Size consistency of a 2-RDM bound: two C–N σ bonds of diaminocarbene with its N1–C and C–N3 bonds stretched to 1.80 Å, far from two Ge–H σ bonds of digermane with its Ge2–H6, Ge2–H7 and Ge2–H8 bonds stretched to 2.45 Å

A. Diaminocarbene (CH₄N₂, SMILES N[C]N, with its heavy atoms numbered from the left), with its N1–C and C–N3 bonds stretched from 1.33 to 1.80 Å. We keep 4 electrons in 4 localized RHF/cc-pVDZ orbitals, and freeze the other 20. Filled in the mean field: 1 = σ(N1–C), 2 = σ(C–N3). Empty: 3 = σ*(N1–C), 4 = σ*(C–N3).

B. Digermane (Ge₂H₆, SMILES [GeH3][GeH3], with its heavy atoms numbered from the left), with its Ge2–H6, Ge2–H7 and Ge2–H8 bonds stretched from 1.50 to 2.45 Å. We keep 4 electrons in 4 localized RHF/def2-SVP orbitals, and freeze the other 66. Filled in the mean field: 5 = σ(Ge2–H7), 6 = σ(Ge2–H8). Empty: 7 = σ*(Ge2–H7), 8 = σ*(Ge2–H8).

H = Σ h_pq E_pq + ½ Σ (pq|rs)(E_pq E_rs − δ_qr E_ps), where E_pq = a_p†a_q + b_p†b_q, and a and b annihilate up and down electrons. Our bounds are for this finite model, defined by these rounded integrals, with h_pq = h_qp, (pq|rs) = (qp|rs) = (rs|pq) and all others zero. All energies are in millihartree.
h11 = −1892, h22 = −1892, h33 = −1383, h44 = −1383, h55 = −1137, h66 = −1137, h77 = −952, h88 = −952, h12 = −52, h13 = 72, h14 = −29, h23 = 29, h24 = −72, h34 = 59, h56 = −10, h57 = −15, h58 = −11, h67 = −11, h68 = −15, h78 = −27
(11|11) = 637, (11|22) = 308, (11|33) = 569, (11|44) = 356, (22|22) = 637, (22|33) = 356, (22|44) = 569, (33|33) = 588, (33|44) = 426, (44|44) = 588, (55|55) = 374, (55|66) = 195, (55|77) = 367, (55|88) = 216, (66|66) = 374, (66|77) = 216, (66|88) = 367, (77|77) = 387, (77|88) = 242, (88|88) = 387
(12|12) = 7, (13|13) = 166, (14|14) = 12, (23|23) = 12, (24|24) = 166, (34|34) = 25, (56|56) = 8, (57|57) = 116, (58|58) = 9, (67|67) = 9, (68|68) = 116, (78|78) = 14
(11|12) = 6, (11|13) = 73, (11|14) = −5, (11|23) = −22, (11|24) = 76, (11|34) = −12, (22|12) = 6, (22|13) = −76, (22|14) = 22, (22|23) = 5, (22|24) = −73, (22|34) = −12, (33|12) = 7, (33|13) = −4, (33|14) = −3, (33|23) = −15, (33|24) = 102, (44|12) = 7, (44|13) = −102, (44|14) = 15, (44|23) = 3, (44|24) = 4, (55|56) = −5, (55|57) = −63, (55|58) = −12, (55|67) = 19, (55|68) = 41, (55|78) = 7, (66|56) = −5, (66|57) = 41, (66|58) = 19, (66|67) = −12, (66|68) = −63, (66|78) = 7, (77|56) = −5, (77|57) = −48, (77|58) = −10, (77|67) = 17, (77|68) = 49, (77|78) = 4, (88|56) = −5, (88|57) = 49, (88|58) = 17, (88|67) = −10, (88|68) = −48, (88|78) = 4
(12|13) = −11, (12|14) = 8, (12|23) = −8, (12|24) = 11, (12|34) = −10, (13|14) = −11, (13|23) = −3, (13|24) = −36, (13|34) = −8, (14|23) = −9, (14|24) = −3, (14|34) = −15, (23|24) = −11, (23|34) = 15, (24|34) = 8, (56|57) = 15, (56|58) = 3, (56|67) = 3, (56|68) = 15, (56|78) = 2, (57|58) = 10, (57|67) = −10, (57|68) = 14, (57|78) = −10, (58|67) = 2, (58|68) = −10, (58|78) = 8, (67|68) = 10, (67|78) = 8, (68|78) = −10

A and B are so far apart that they don't interact, but we treat them as one system, with one electron removed, so N = 7. Does the error of a lower bound add over the two, and how cheaply can we bound the energy E of the lowest doublet to within 0.3, using no density matrix that covers a whole molecule? The variational 2-RDM (two-electron reduced density matrix) lower bound, or bootstrap, is a semidefinite program. Its unknowns are the one- and two-body moments (expectation values), and it minimizes ⟨H⟩ under conditions that the true state meets. The moments that it finds, the minimizer, need not be those of any state. They can be taken real, and averaged over spin rotations, the changes of orbitals' signs that leave H unchanged and a common phase of A's orbitals. For an open shell, averaging over rotations makes the program smaller but the bound weaker. We start with the sum rules ⟨N⟩ = 7, ⟨E_pq N⟩ = 7⟨E_pq⟩ and ⟨S²⟩ = ¾, and with ⟨O†O⟩ ≥ 0 for every O that removes two electrons (the P condition), adds two (Q) or moves one (G). At each step we try further conditions, going on to larger ones, up to a limit, if none gains much. We shortlist them by their results, and from that list keep the cheapest that meets the target, or else the cheapest that gains at least half as much as the best.

For orbital 1, say, α1 = a1†a1, β1 = b1†b1, α1′ = 1 − α1, n1 = E11, m1 = 2 − n1, q1 = n1 − 1, S1 is its spin, and z1, s1 and d1 project on zero, single and double occupation. A configuration lists the number of electrons in each orbital. The upper bound comes from a trial state, here the lowest doublet eigenvector, at −7859.825. Its main configurations, with their weights rounded down, are 22002100 40.2%, 22001200 40.2%, 22000210 3.9%, 22002001 3.9%, 22000120 1.8%, 22001002 1.8%. Numbers are computed in floating point unless they are called proved. Proved bounds are rounded outwards. Unproved energies and gains can be off by 1 in their last digit, as we round them so that they add up. Working uses the printed numbers, an expectation value given without working uses the unrounded moments, and a 0 may be a small number rounded.

The best way to share the electrons is A with 4 electrons and spin 0, at −5126.589, and B with 3 electrons and spin ½, at −2733.236. On each alone, P, Q and G leave gaps of 0.891 and 2.440, which add up to 3.331. H has no terms that link A and B, so equally good minimizers can differ in the moments that do, and a difference or violation there may cost no energy.

Step 1. P, Q and G give −7866.374, which leaves a gap of 6.549. We show a few of the moments, rounded, in units of 10⁻⁴. We mostly pick ones that differ a lot from the trial state's, or that a test below depends on.
moment | meaning | trial state | minimizer
q5 | excess electrons in σ(Ge2–H7) of B | 3933 | 4143
m1n4 | holes in σ(N1–C) of A times electrons in σ*(C–N3) of A | 39 | 292
m2n3 | holes in σ(C–N3) of A times electrons in σ*(N1–C) of A | 39 | 292
q5n8 | excess electrons in σ(Ge2–H7) of B times electrons in σ*(Ge2–H8) of B | 298 | −40
q5q6 | excess electrons in σ(Ge2–H7) of B times excess electrons in σ(Ge2–H8) of B | −808 | −111
S5·S6 | spin correlation of σ(Ge2–H7) of B and σ(Ge2–H8) of B | 25 | −273
E75² | a pair from σ(Ge2–H7) of B to σ*(Ge2–H7) of B | −1974 | −2377
Against the trial state, the minimizer changes the terms of H that move no electrons by +7.55. Among the others, it saves most on moving a pair from σ(Ge2–H7) of B to σ*(Ge2–H7) of B (−4.67), then a pair from σ(Ge2–H8) of B to σ*(Ge2–H8) of B (−4.67), then two electrons from σ(N1–C) of A and σ(C–N3) of A to σ*(N1–C) of A and σ*(C–N3) of A (−2.70).

From the trial state to the minimizer, A's mean number of electrons goes 4.0000 → 3.9563, its variance 0.0000 → 0.0027 and its squared spin 0.0000 → 0.0219. A's energy changes by +17.211, and B's by −23.760.

At each step we separately build a bound on each molecule's own energy, and may reserve a numbered test for one of them, even if other kinds of test promise more. To find the other numbered tests, we scan thousands of simple inequalities at the minimizer, and pick a few that it breaks, favouring short ones with a large estimated gain.

(1) An odd number of electrons in molecule B leaves a net spin. With Y = q5 + q6 + n7 + n8 − 1 and T = S5 + S6 + S7 + S8, Y + 2Tz is odd, so its square is at least 1, and averaging over rotations gives 3Y² + 4T² ≥ 3.
⟨Y²⟩ = ⟨3 − 2 q5 − 2 q6 − n7 − n8 − s5 − s6 + 2 d7 + 2 d8 + 2 q5q6 + 2 q5n7 + 2 q5n8 + 2 q6n7 + 2 q6n8 + 2 n7n8⟩ = 30000 − 2(4143) − 2(4143) − 1076 − 1076 − 4492 − 4492 + 2(310) + 2(310) + 2(−111) + 2(−992) + 2(−40) + 2(−40) + 2(−992) + 2(431) = 44
⟨T²⟩ = ⟨¾ s5 + ¾ s6 + ¾ s7 + ¾ s8 + 2 S5·S6 + 2 S5·S7 + 2 S5·S8 + 2 S6·S7 + 2 S6·S8 + 2 S7·S8⟩ = ¾(4492) + ¾(4492) + ¾(457) + ¾(457) + 2(−273) + 2(−27) + 2(−146) + 2(−146) + 2(−27) + 2(−104) = 5977.5
⟨3Y² + 4T² − 3⟩ = 3(44) + 4(5977.5) − 30000 = −5958, which is impossible. The trial state gives 0.

(2) X = m1 + m2 − n3 − n4, or 4 less the electrons in molecule A, takes integer values, so X² ≥ X.
⟨X⟩ = ⟨m1 + m2 − n3 − n4⟩ = 691 + 691 − 473 − 473 = 436
⟨X²⟩ = ⟨m1 + m2 + n3 + n4 + 2 z1 + 2 z2 + 2 d3 + 2 d4 + 2 m1m2 − 2 m1n3 − 2 m1n4 − 2 m2n3 − 2 m2n4 + 2 n3n4⟩ = 691 + 691 + 473 + 473 + 2(225) + 2(225) + 2(213) + 2(213) + 2(231) − 2(935) − 2(292) − 2(292) − 2(935) + 2(206) = 46
⟨½X(X − 1)⟩ = ½(46) − ½(436) = −195, which is impossible. The trial state gives 0.

(3) Let F be the part of H on molecule B.
Diagonalizing it for each number of electrons and spin that can occur there, and rounding down to eighths, shows that F is at least: (0, 0) 0, (1, ½) −1151, (2, 0) −2083.875, (2, 1) −2092.125, (3, ½) −2733.25, (3, 3/2) −2632.25, (4, 0) −3094, (4, 1) −2973.25, (4, 2) −2847, (5, ½) −3006.75, (5, 3/2) −2866, (6, 0) −2611, (6, 1) −2630.625, (7, ½) −1927.625, (8, 0) −966.
With X = n5 + n6 + n7 + n8 − 3, it follows that F ≥ L = −2733.25 − 361 X. This is a subsystem constraint.
As plain numbers, the minimizer has ⟨F⟩ = −2757 and ⟨X⟩ = 0.0437, so ⟨F − L⟩ = −2757 + 2733.25 + 361(0.0437) ≈ −7.97, which is impossible. The trial state gives 0.01.

Erdahl's T1 condition is ⟨O†O + OO†⟩ ≥ 0 for any sum O of products of three annihilators. The three-body terms cancel. T2 is like T1, but for products of a creator followed by two annihilators. T2′ extends T2 by letting each of its two squares add its own single annihilators, on any of the same orbitals, to O. Braces limit O to some orbitals. Doublet or quartet limits O to that spin. We can ask that a few orbitals have a positive reduced density matrix, with only the electron numbers and spins that the other orbitals can complete. Its higher moments are new unknowns, shared with any other condition on those orbitals. Three-positivity is ⟨O†O⟩ ≥ 0 for every O with terms of degree one and three, with the three-body moments as new unknowns.
A condition's cost is its number of Lagrange multipliers: one for an equation or inequality, and r(r + 1)/2 for each spin block with r rows, which makes 6304 for P, Q and G. Its least eigenvalue is that of its matrix at the current minimizer, in the moments' units, with a row for each distinct product of operators. Its gain is the rise in the bound when we add it and solve again. A density matrix has a row for each allowed state. Higher moments are chosen to make the least eigenvalue as large as possible, even where kept conditions share them.
We usually include T1 or T2 on one whole molecule, drawn at random. To search for good orbitals for another condition, we estimate the gains of many choices, solve with up to three of the most promising, and list the best. Other candidates may just take the orbitals of a numbered test. In all we solve with 13 conditions, and list 9.
condition | cost | least eigenvalue | gain
(2) alone | 1 | – | 2.232
(1) alone | 1 | – | 0.861
(3) alone | 1 | – | 5.023
density matrix of {5,7,8} | 105 | −14 | 1.409
quartet T1 on {1,2,5,6,7,8} | 210 | −262 | 0.815
density matrices of {5,6,7}, {5,6,8}, {5,7,8} and {6,7,8} | 420 | −19 | 3.786
T2′ on {5,7,8} | 606 | −197 | 0.626
three-positivity on {5,7,8} | 1094 | −115 | 1.347
T2 on {5,6,7,8} | 2380 | −369 | 2.318
We keep (3) alone, and the gap falls to 1.526.

Step 2.
moment | meaning | trial state | minimizer
m1m2 | holes in σ(N1–C) of A times holes in σ(C–N3) of A | 32 | 224
m1n3 | holes in σ(N1–C) of A times electrons in σ*(N1–C) of A | 823 | 865
q5q6 | excess electrons in σ(Ge2–H7) of B times excess electrons in σ(Ge2–H8) of B | −808 | −272
S5·S6 | spin correlation of σ(Ge2–H7) of B and σ(Ge2–H8) of B | 25 | 142
E75² | a pair from σ(Ge2–H7) of B to σ*(Ge2–H7) of B | −1974 | −2447

A's mean number of electrons goes 4.0000 → 3.9955, its variance 0.0000 → 0.0014 and its squared spin 0.0000 → 0.0007. A's energy changes by +0.099, and B's by −1.625.

(4) This tests the amplitude for moving a pair from σ(N1–C) of A to σ(C–N3) of A with the T2 operators u = b2†a1a3, v = b2†a2a4 and w = b1†a2a3, writing (u,v) for ⟨u†v + vu†⟩.
(u,u) = ⟨α1β2′α3 + α1′β2α3′⟩ = ⟨½ m1 − ¼ m1m2 − ¼ m1n3 + ¼ m2n3 + ⅓ S1·S2 + ⅓ S1·S3 + ⅓ S2·S3⟩ = ½(462) − ¼(224) − ¼(865) + ¼(164) + ⅓(−22) + ⅓(−10) + ⅓(7) ≈ −8.6, which is already impossible
(v,v) = ⟨α2β2′α4 + α2′β2α4′⟩ = ⟨½ m2 − z2 + ⅔ S2·S4⟩ = ½(462) − 214 + ⅔(−10) ≈ 10.3
(w,w) = ⟨β1′α2α3 + β1α2′α3′⟩ = ⟨½ m2 − ¼ m1m2 + ¼ m1n3 − ¼ m2n3 + ⅓ S1·S2 + ⅓ S1·S3 + ⅓ S2·S3⟩ = ½(462) − ¼(224) + ¼(865) − ¼(164) + ⅓(−22) + ⅓(−10) + ⅓(7) ≈ 342
(u,v) = ⟨a2†a4†a3a1⟩ = ⟨⅙ E21E43 − ⅙ E41E23⟩ = ⅙(9) − ⅙(9) = 0
(u,w) = ⟨−a2†b2†b1a1⟩ = ⟨−½ E21²⟩ = −½(94) = −47
(v,w) = ⟨−a4†b1†b2a3⟩ = ⟨−⅓ E12E43 − ⅙ E42E13⟩ = −⅓(272) − ⅙(−209) ≈ −56
For O = 6u + 3v + w, (O,O) = 36(−8.6) + 9(10.3) + 342 + 36(0) + 12(−47) + 6(−56) ≈ −775, which is impossible. The trial state gives 143. Mixing in 775/918 ≈ 84% of the trial state would repair it, so alone it can close at most that much of the gap.

(5) An odd number of electrons in σ(N1–C) of A, σ(C–N3) of A and σ*(N1–C) of A leaves a net spin. With Y = m1 − m2 − n3 + 1 and T = S1 + S2 + S3, Y + 2Tz is odd, so 3Y² + 4T² ≥ 3.
⟨Y²⟩ = ⟨1 + 3 m1 − m2 − n3 + 2 z1 + 2 z2 + 2 d3 − 2 m1m2 − 2 m1n3 + 2 m2n3⟩ = 10000 + 3(462) − 462 − 440 + 2(214) + 2(214) + 2(209) − 2(224) − 2(865) + 2(164) = 9908
⟨T²⟩ = ⟨¾ s1 + ¾ s2 + ¾ s3 + 2 S1·S2 + 2 S1·S3 + 2 S2·S3⟩ = ¾(34) + ¾(34) + ¾(21) + 2(−22) + 2(−10) + 2(7) = 16.75
⟨3Y² + 4T² − 3⟩ = 3(9908) + 4(16.75) − 30000 = −209, which is impossible. The trial state gives 86. So alone it can close at most 209/295 ≈ 71% of the gap.

Three sets in braces give the orbitals for each of O's three factors.
We solve with 14 conditions, and list 10.
condition | cost | least eigenvalue | gain
(5) alone | 1 | – | 0.030
(4) alone | 1 | – | 0.083
(5) for every choice of orbitals | 168 | – | 0.037
T2 on {1,2}†{1,2}{3,4} | 172 | −20 | 0.184
T1 on {1,2,3,4} | 220 | −29 | 1.233
density matrices of {1,2,3}, {1,3,4}, {2,3,4} and {3,4,5} | 420 | −1.9 | 1.053
T2′ on {2,3,4} | 606 | −18 | 0.221
quartet T1 on {1,2,3,4,5,6,8} | 630 | −9.3 | 0.068
density matrix of {2,3,4,5} | 944 | −0.44 | 0.510
three-positivity on {2,3,4} | 1094 | −15 | 0.495
We keep T1 on {1,2,3,4}, and the gap falls to 0.293.

In place of our additions, the density matrices of {1,2,3,4} and {5,6,7,8} would treat each molecule exactly, cost 1888 and leave 0.000. Since H conserves A's number of electrons, we could also fix it with further sum rules, and take the least of the bounds for all possible numbers. For those nearest the trial state's, P, Q and G alone then give −7626.751 for 3, −7863.448 for 4 and −6947.427 for 5.

Our two additions cost 221, and meet the target. Leaving out each addition in turn would lose 4.115 and 1.233. For comparison, P, Q and G would leave 1.476 with all of T1 at a cost of 15792, or 0.503 with all of T2′ at a cost of 164856.

For the member of the multiplet with Sz = S, which S₊ annihilates, instead of the average over rotations, P, Q and G alone would cost 18200 and leave an energy gap of 3.269.

For the conditions that we kept, the Lagrange multipliers write H as a constant plus terms with nonnegative expectation values (a sum-of-squares certificate, too long to print). Rounding them and the trial state, checking in exact arithmetic and rounding the result outwards proves −7860.118 ≤ E ≤ −7859.824.
Evaluating the certificate in the trial state shows where the remaining gap is, rounded so as to add up: 0.104 in P, 0.157 in G, 0.014 in (3) and 0.018 in T1 on {1,2,3,4}. The other condition has under 0.001.